The three lowest ¹Pᵉ levels of O⁶⁺, with all forces screened at κ = 0.3

Two electrons move in continuous space around a fixed nucleus of charge 8. In atomic units,
H = p₁²/2 + p₂²/2 − 8exp(−0.3r₁)/r₁ − 8exp(−0.3r₂)/r₂ + exp(−0.3r₁₂)/r₁₂.
The ¹Pᵉ sector has L = 1, even parity and symmetry in the positions of 1 and 2. It has no s orbitals, so its continuum starts at E∞, the screened 2p energy of O⁷⁺. Enclose its lowest levels E₁ ≤ E₂ ≤ E₃, relative to the binding energies Bₖ = E∞ − Eₖ, taking the bound on E₄ from a homotopy.

Bounds and the final ranges are rounded outwards (lower ends down, upper ends up). Gaps and shortfalls come from the printed numbers, unless stated otherwise.

The start. Dropping exp(−0.3r₁₂)/r₁₂ leaves H(0), two electrons in −8exp(−0.3r)/r. Counting nodes in interval arithmetic gives −5.810593839 ≤ E∞ ≤ −5.810593838. Every other orbital with l ≥ 1 lies above −1.7, and twice that exceeds E∞, so below E∞ one electron stays in 2p. Screening raises a level by between 0 and 2.4:
orbital | Coulomb | screened ≥ | Coulomb + 2.4
3p | −3.55556 | −1.64185 | −1.15556
4p | −2.00000 | −0.41461 | 0.40000
5p | −1.28000 | −0.04592 | 1.12000
There is no 6p level below −0.0004.
Adding E∞, the lowest ¹Pᵉ levels of H(0) are at least −7.45245 (2p3p), −6.22521 (2p4p), −5.85652 (2p5p) and −5.81100 (all the rest).

The homotopy. H(t) = H(0) + t exp(−0.3r₁₂)/r₁₂ increases with t, so E₄ ≥ −5.811, which is H(0)'s bound, holds at t = 1 too, with no intermediate step.

Temple and Lehmann. Take the bound on E₄ as ρ = −5.811. No level lies between E₃ and ρ, so (H − E₃)(H + 5.811) ≥ 0. Any ψ with ⟨H⟩ < −5.811 and variance σ² then gives E₃ ≥ ⟨H⟩ − σ²/(−5.811 − ⟨H⟩). Temple's bound uses the third Rayleigh–Ritz function, and Lehmann's the function that maximizes the right-hand side, among
ψ = AP(Ω) exp(−4r₁ − 0.64r₂) + AP(Ω − 2) exp(−6r₁ − 6r₂) + (1 ↔ 2),
where wⱼ = xⱼ + iyⱼ, A = w₁z₂ − z₁w₂, and each P(n) is any polynomial of degree n in r₁, r₂, r₁₂ (absent for n < 0). The table gives the Ritz upper bound, that function's variance, the two lower bounds, and the gap from Lehmann to Ritz.
Ω | terms | Ritz | σ² | Temple | Lehmann | gap/B₃ | seconds
1 | 4 | −0.785 | 6.77 | – | – | – | 0.05
2 | 10 | −5.81438 | 0.0186 | −11.4 | −6.09 | 22 | 0.08
3 | 21 | −5.81630 | 0.00685 | −7.2 | −6.05 | 18 | 0.2
4 | 38 | −5.82283 | 0.00624 | −6.36 | −5.95 | 10 | 0.4
5 | 63 | −5.82299 | 0.00146 | −5.95 | −5.870 | 3.7 | 1
6 | 97 | −5.82328 | 0.00105 | −5.909 | −5.836 | 1.0 | 2
7 | 142 | −5.82330 | 1.14e-4 | −5.8326 | −5.8262 | 0.23 | 4
8 | 199 | −5.82331 | 7.63e-5 | −5.8296 | −5.82384 | 0.042 | 9
Up to Ω = 1 the Ritz value exceeds −5.811, so no lower bound is given. Interval arithmetic certifies −5.82384 ≤ E₃ ≤ −5.82331, and the upper bound gives the scale B₃ ≈ 0.01272.

What mattered for E₃. With the space at Ω = 6 restricted in one way at a time, the unrounded bounds lie this far from the unrounded Ritz value at Ω = 8, in units of B₃:
restriction | terms | Ritz above | Lehmann below
full space | 97 | 0.0025 | 0.92
without exp(−6r₁ − 6r₂) | 84 | 0.095 | 12
no r₁₂ in P | 34 | 0.0057 | 3.3
even powers of r₁₂ in P | 58 | 0.0036 | 2.2
P linear in r₁₂ | 59 | 0.0026 | 1.0
P quadratic in r₁₂ | 76 | 0.0025 | 0.93

Level 2. The lower bound on E₃, rounded down, now serves as ρ = −5.824, with
ψ = AP(Ω) exp(−4r₁ − 1.3r₂) + AP(Ω − 2) exp(−6r₁ − 6r₂) + (1 ↔ 2).
Ω | terms | Ritz | σ² | Temple | Lehmann | gap/B₂ | seconds
1 | 4 | −6.0128 | 0.544 | −8.9 | −7.00 | 3.6 | 0.09
2 | 10 | −6.0774 | 0.0462 | −6.26 | −6.128 | 0.19 | 0.1
3 | 21 | −6.0799 | 0.0226 | −6.169 | −6.095 | 0.056 | 0.3
4 | 38 | −6.08139 | 0.00152 | −6.0873 | −6.08216 | 0.0028 | 0.5
5 | 63 | −6.081441 | 1.82e-4 | −6.08215 | −6.081507 | 2.4e-4 | 1
6 | 97 | −6.08144662 | 6.795e-6 | −6.081474 | −6.0814520 | 2.0e-5 | 2
7 | 142 | −6.08144674 | 7.18e-7 | −6.0814496 | −6.08144738 | 2.4e-6 | 4
At Ω = 2, by the unrounded values, Lehmann gives up about 0.0085 in ⟨H⟩ to cut σ² from 0.0462 to 0.0143. So −6.08144738 ≤ E₂ ≤ −6.08144674, and the upper bound gives the scale B₂ ≈ 0.2709.

A certificate of 9 terms:
ψ = (r₂ + 0.046r₁₂ − 0.677r₂² − 0.0178r₂r₁₂ + 0.115r₂³ + 0.0194r₁²r₂ − 0.00899r₂⁴ − 0.00956r₁²r₂²) A exp(−4r₁ − 1.3r₂) + (−4.73r₂²) A exp(−6r₁ − 6r₂) + (1 ↔ 2)
has ⟨H⟩ ≈ −6.08034 and σ² ≈ 0.00169. Subtracting 0.00169/0.25634 gives E₂ ≥ −6.0870, which is 0.020 B₂ short of the upper bound. Refitting without each term in turn, with unrounded coefficients, multiplies the shortfall by 22, 2.4, 14, 2.1, 5.0, 1.9, 2.4, 3.1, 8.9.

Where the slack in E₂ is. By quadrature, each range of the larger distance holds these shares of the Ritz function's probability and variance:
max(r₁, r₂) | probability at Ω = 6 | σ² at Ω = 2 | σ² at Ω = 6
below 0.2 | < 0.1% | 0.3% | 17.3%
0.2 to 1 | 1.7% | 65.1% | 59.5%
1 to 4 | 52.6% | 29.5% | 17.2%
4 to 10 | 45.7% | 5.1% | 5.2%
above 10 | < 0.1% | < 0.1% | 0.8%

Level 1. The lower bound on E₂, rounded down, now serves as ρ = −6.09, with
ψ = AP(Ω) exp(−4r₁ − 2.3r₂) + AP(Ω − 2) exp(−6r₁ − 6r₂) + (1 ↔ 2).
Ω | terms | Ritz | σ² | Temple | Lehmann | gap/B₁ | seconds
0 | 1 | −6.745 | 2.58 | −10.7 | −10.7 | 3.1 | 0.06
1 | 4 | −7.0828 | 0.00879 | −7.0917 | −7.0880 | 0.0041 | 0.08
2 | 10 | −7.0845 | 0.00431 | −7.0889 | −7.0859 | 0.0011 | 0.1
3 | 21 | −7.0847865 | 5.86e-5 | −7.084846 | −7.084803 | 1.3e-5 | 0.3
4 | 38 | −7.0847890 | 3.39e-6 | −7.0847925 | −7.0847914 | 1.9e-6 | 0.6
So −7.0847914 ≤ E₁ ≤ −7.0847890, and the upper bound gives the scale B₁ ≈ 1.274.

A certificate of 8 terms:
ψ = (1 − 1.89r₂ − 0.164r₁ − 0.127r₁₂ + 0.178r₁r₂ − 0.135r₁r₁₂ + 0.0172r₁₂² − 0.0517r₁²r₂) A exp(−4r₁ − 2.3r₂) + (1 ↔ 2)
has ⟨H⟩ ≈ −7.082344 and σ² ≈ 0.00319. Subtracting 0.00319/0.992344 gives E₁ ≥ −7.08556, which is 6.1e-4 B₁ short of the upper bound. Refitted without each term in turn, the shortfall grows by factors of 32, 420, 1.5, 4.7, 2.1, 3.0, 1.4, 2.0.

Uncertified moments of three trial functions for E₁, where a cusp is the mean logarithmic slope of ψ/A at contact:
function | Ritz, Ω = 2 | Lehmann, Ω = 2 | Ritz, Ω = 4
⟨r₁⟩ = ⟨r₂⟩ | 1.213 | 1.193 | 1.215
⟨r₁₂⟩ | 1.941 | 1.905 | 1.946
⟨1/r₁₂⟩ | 0.5785 | 0.5881 | 0.5780
cusp in r₁ (Kato's value: −4) | −3.997 | −4.000 | −4.000

What follows. One unit of energy is about 27.211 eV, and the approximate values come from the lower ends. The last 2 columns show how far each lower bound falls short of the best upper one, divided by that level's scale.
k | Bₖ | ≈ Bₖ in eV | H(0) | Lehmann
1 | 1.2741951 to 1.2741976 | 34.7 | 0.29 | 1.9e-6
2 | 0.27085290 to 0.27085355 | 7.37 | 0.53 | 2.4e-6
3 | 0.01271 to 0.01325 | 0.346 | 2.6 | 0.042
Any fourth ¹Pᵉ level is bound by at most 0.00041.